12 + 6 unequal charges on the sphere S² with the Gaussian core exp(−3r²)

18 classical particles lie on the unit sphere in ℝ³: 12 of kind A with charge q = 1 and 6 of kind B with charge q = 3. A pair at chord distance r has the energy qq′ times exp(−3r²). Enclose the lowest total energy E₀.

Bounds are rounded outwards (lower ones down, upper ones up). Unless stated otherwise, gaps come from the printed bounds, and shares of the gap are rounded so that they add up.

With t = x·y = 1 − r²/2, two unit charges have f(t) = exp(6t − 6). The zonal polynomials of S² are P₁ = t, P₂ = (3t² − 1)/2, P₃ = (5t³ − 3t)/2, P₄ = (35t⁴ − 30t² + 3)/8, … By the addition theorem, Σ_ij z_i z_j P_k(t_ij) ≥ 0 for any weights z.

First take z = q. Then any h = Σ c_k P_k ≤ f with c₁, c₂, … ≥ 0 gives E₀ ≥ [900c₀ − 66h(1)]/2, as Σq = 30 and Σq² = 66. That is the Delsarte–Yudin problem for M = 150/11 ≈ 13.636 equal particles. If their low multipoles vanished, a particle's partners would have Σ t^j = M⟨t^j⟩ − 1, with the uniform average ⟨t^j⟩, that is −1, 3.5455, −1, 1.7273, −1, 0.9481, … The best h of degree m touches f at the nodes t of their Gauss or Radau rule, with weights w, and proves 33 Σ w f. The table uses the unrounded t and w.
m | t (w) | f(t) | lower bound
1 | −0.079 (12.64) | 0.001542 | 0.6
2 | −1 (3.09), 7/32 (9.55) | 6.144×10⁻⁶, 0.009210 | 2.90
3 | −0.628 (6.02), 0.421 (6.62) | 5.722×10⁻⁵, 0.03091 | 6.75
4 | −1 (1.25), −0.406 (5.96), 0.492 (5.43) | 6.144×10⁻⁶, 0.0002164, 0.04749 | 8.54
5 | −0.868 (2.36), −0.291 (5.24), 0.512 (5.03) | 1.354×10⁻⁵, 0.0004326, 0.05358 | 8.97

A single h touches f at the same t for all pairs, whatever their charges. Instead give pairs of the kinds a and b their own h_ab = c_ab + Σ G_k[a, b] P_k ≤ f. If the matrices G_k are positive semidefinite, each multipole term T_k = ½ Σ_ij q_i q_j G_k[a_i, a_j] P_k(t_ij) is nonnegative, and E is a constant plus Σ_pairs qq′(f − h_ab) + Σ T_k. A certificate of degree 4, checked in interval arithmetic, is
h_AA = 0.05827 + 0.167 P₁ + 0.1796 P₂ + 0.1378 P₃ + 0.0669 P₄
h_AB = 0.0494 + 0.1238 P₁ + 0.1279 P₂ + 0.0841 P₃ + 0.0306 P₄
h_BB = 0.0385 + 0.0918 P₁ + 0.0911 P₂ + 0.0518 P₃ + 0.014 P₄
The G_k pass an exact positivity test, with determinants 4.2×10⁻⁶, 3.2×10⁻⁶, 6.5×10⁻⁵, 2.4×10⁻⁷. The constant is qq′c_ab for each pair, less ½q² Σ_k G_k[a, a] for each particle:
E₀ ≥ 66 × 0.05827 + 216 × 0.0494 + 135 × 0.0385 − 6 × 0.5513 − 27 × 0.2487 = 9.69102.

Semidefinite programs give the best certificates. The middle columns are the dual optimum's nearest shell with at least 0.05 partners, as t (partners), and are uncertified.
degree | A around A | A around B | B around B | lower bound | seconds
1 | −0.012 (11) | −0.068 (12) | −0.124 (5) | 0.6 | 0.08
2 | 0.314 (8.88) | 0.234 (8.46) | 0.154 (4.1) | 3.09 | 0.1
4 | 0.655 (5.48) | 0.501 (3.8) | 0.387 (3.09) | 9.72 | 0.1
5 | 0.73 (3.98) | 0.513 (3.96) | 0.397 (2.78) | 10.668 | 0.2
7 | 0.739 (4.19) | 0.541 (2.15) | 0.42 (3.53) | 10.974 | 0.2
12 | 0.747 (4.03) | 0.528 (2.09) | 0.427 (3.53) | 11.001 | 0.5
20 | 0.747 (4) | 0.528 (2.09) | 0.427 (3.52) | 11.003 | 0.8

The best of 800 numerical descents (point group C1) has its nearest pairs in these ranges (up to four in a row).
pairs | t (partners) | energy of all such pairs
A around A | 0.8 to 0.58 (4), 0.48 to 0.22 (2.17), 0.15 to −0.01 (2), −0.1 to −0.23 (1.17) | 5.373
A around B | 0.6 to 0.48 (2.17), 0.38 (0.17), 0.22 (0.17), 0.06 to −0.21 (2.33) | 2.965
B around B | 0.44 to 0.4 (3.33), −0.47 to −0.52 (1.67) | 2.773
So 11.003 ≤ E₀ ≤ 11.111. Relative to the upper bound, the gap is 19% with a single h of degree 5, and with matrices 95% at degree 1, 72% at 2, 13% at 4, 4.0% at 5, 1.2% at 7, 0.99% at 12 and 0.97% at 20.

From unrounded values, the last gap comes from f − h on AB pairs (32%), T₃ (18%), T₇ (15%), T₆ (8%) and other terms, each no larger (27% in all). In the degree-20 certificate, the top eigenvectors of G₁, G₂, …, times the charges, weight a B 2.17, 2.04, 1.75, 1.33, 0.61, −0.26, −1.07 times as much as an A, against the charge ratio 3.